How much charge puts PN²¹⁺'s 3dδ level at −18?

An electron in ℝ³ has H = −½Δ − λ(15/r_A + 7/r_B) in atomic units, with A and B fixed 0.25 apart. 3dδ is the lowest level with axial angular momentum 2. We enclose the coupling λ at which its energy is −18.

Bounds are rounded outwards (lower ones down, upper ones up), and the denominator ⟨P·WP⟩ is rounded down. Gaps come from the printed bounds.

Put ξ = (r_A+r_B)/0.25, η = (r_B−r_A)/0.25 and ψ = (x+iy)²e^(−0.75ξ)P(ξ,η), with AB along z. Times 2r_Ar_B, the equation becomes LP = λWP, with W = 5.5ξ + 2η ≥ 3.5 and
LP = −(ξ²−1)(P_ξξ − 1.5P_ξ) − 6ξ(P_ξ − 0.75P) − (1−η²)(P_ηη − 0.5625P) + 6ηP_η.
L is symmetric for the weight [(ξ²−1)(1−η²)]²e^(−1.5ξ), under which ξ and η are independent, with ⟨ξ⟩ = 145/39, ⟨ξ²⟩ = 619/39, ⟨ξ³⟩ = 9023/117, ⟨ξ⁴⟩ = 148199/351, ⟨η²⟩ = 1/7, ⟨η⁴⟩ = 1/21, ⟨η⁶⟩ = 5/231 and ⟨η⁸⟩ = 5/429.

λ is the lowest eigenvalue of this problem, and Temple's bound needs a floor ρ under the second. The values of 1/λ are the eigenvalues of the attraction relative to −½Δ + 18. For one charge Z they are (1/6)Z times 1/3 (once), 1/4, 1/5, …, from hydrogen's levels at m = 2. By Weyl's inequality, the sum's second is at most A's second plus B's first. So 1/λ₂ ≤ (5/2)(1/4) + (7/6)(1/3), and ρ = 72/73 will do. Adding the two top ones already gives λ ≥ 9/11.

L acts as
L(1) = 0.5625 + 4.5ξ − 0.5625η²,
L(η) = 6.5625η + 4.5ξη − 0.5625η³,
L(η²) = −2 + 14.5625η² + 4.5ξη² − 0.5625η⁴,
L(ξ) = −1.5 − 5.4375ξ + 6ξ² − 0.5625ξη²,
so P = 52 + ξ + 15η + 4η² has LP = 19.75 + 228.5625ξ + 98.4375η + 6ξ² + 67.5ξη + 29η² + 17.4375ξη² − 8.4375η³ − 2.25η⁴ and WP = 286ξ + 104η + 5.5ξ² + 84.5ξη + 30η² + 22ξη² + 8η³.
Then ⟨P·LP⟩/⟨P·WP⟩ ≈ 56389.26/67273.03, the mean, is between 0.83821 and 0.83822, so λ ≤ 0.83822. The residual f = LP − 0.84WP is
19.75 − 11.6775ξ + 11.0775η + 1.38ξ² − 3.48ξη + 3.8η² − 1.0425ξη² − 15.1575η³ − 2.25η⁴.
Averaged over η, f² is about 414.16 − 483.59ξ + 197.34ξ² − 32.641ξ³ + 1.9044ξ⁴, and its exact coefficients give ⟨f²⟩ ≤ 35.2. The variance is at most ⟨f²/W⟩/⟨P·WP⟩, and W ≥ 3.5 puts that under 35.2/(3.5×67273.03) ≤ 0.000150. Temple's bound, mean − variance/(ρ − mean), is λ ≥ 0.83821 − 0.000150/(72/73 − 0.83822) ≥ 0.8371.

Goerisch's device recovers what W ≥ 3.5 wastes: for any polynomial w, ⟨f²/W⟩ ≤ 2⟨fw⟩ − ⟨Ww²⟩ + ⟨(f−Ww)²⟩/3.5. From 10.1 at w = 0, the best w of degrees (0,1) in ξ and η gives 7.01 (λ ≥ 0.83750), (1,2) gives 4.12 (λ ≥ 0.83779), (1,4) gives 3.82 (λ ≥ 0.83782), (2,6) gives 2.01 (λ ≥ 0.83800) and (4,8) gives 1.42 (λ ≥ 0.83806).

At w = 0, dropping any term but the 52 from 52 + ξ + 15η + 4η² leaves [0.801, 0.842] without 15η, [0.8348, 0.8384] without 4η² and [0.8354, 0.8384] without ξ.

Lehmann's method maximizes Temple's bound over all P of given degrees in ξ and η, still with ρ = 72/73. The small w has the same degrees as P, and the large w, which the gap refers to, one more in ξ and two more in η. Each row raises whichever degree turns out to help more.
degrees | λ ≥ (small w) | λ ≥ (large w) | λ ≤ | gap/λ | time
(0,0) | 0.7993 | 0.8318 | 0.8418 | 1.2% | 2 ms
(0,1) | 0.8339 | 0.8371 | 0.8385 | 0.17% | 3 ms
(1,1) | 0.83596 | 0.83765 | 0.83830 | 0.078% | 6 ms
(1,2) | 0.83783 | 0.83804 | 0.83820 | 0.019% | 10 ms
(2,2) | 0.838068 | 0.838137 | 0.838181 | 0.0052% | 30 ms
(3,2) | 0.838119 | 0.838160 | 0.838179 | 0.0023% | 40 ms
(3,3) | 0.838157 | 0.838167 | 0.838178 | 0.0013% | 70 ms
(4,3) | 0.8381705 | 0.8381738 | 0.8381772 | 0.00041% | 0.1 s
(5,3) | 0.8381745 | 0.8381758 | 0.8381771 | 0.00016% | 0.2 s

By scaling, charges 15 and 7 at the distance 0.25λ have the energy (−18)/λ². By the virial theorem, distance times energy falls as they part, so PN²¹⁺ at 0.25 has 3dδ below (−18)/0.838178 ≤ −21.47.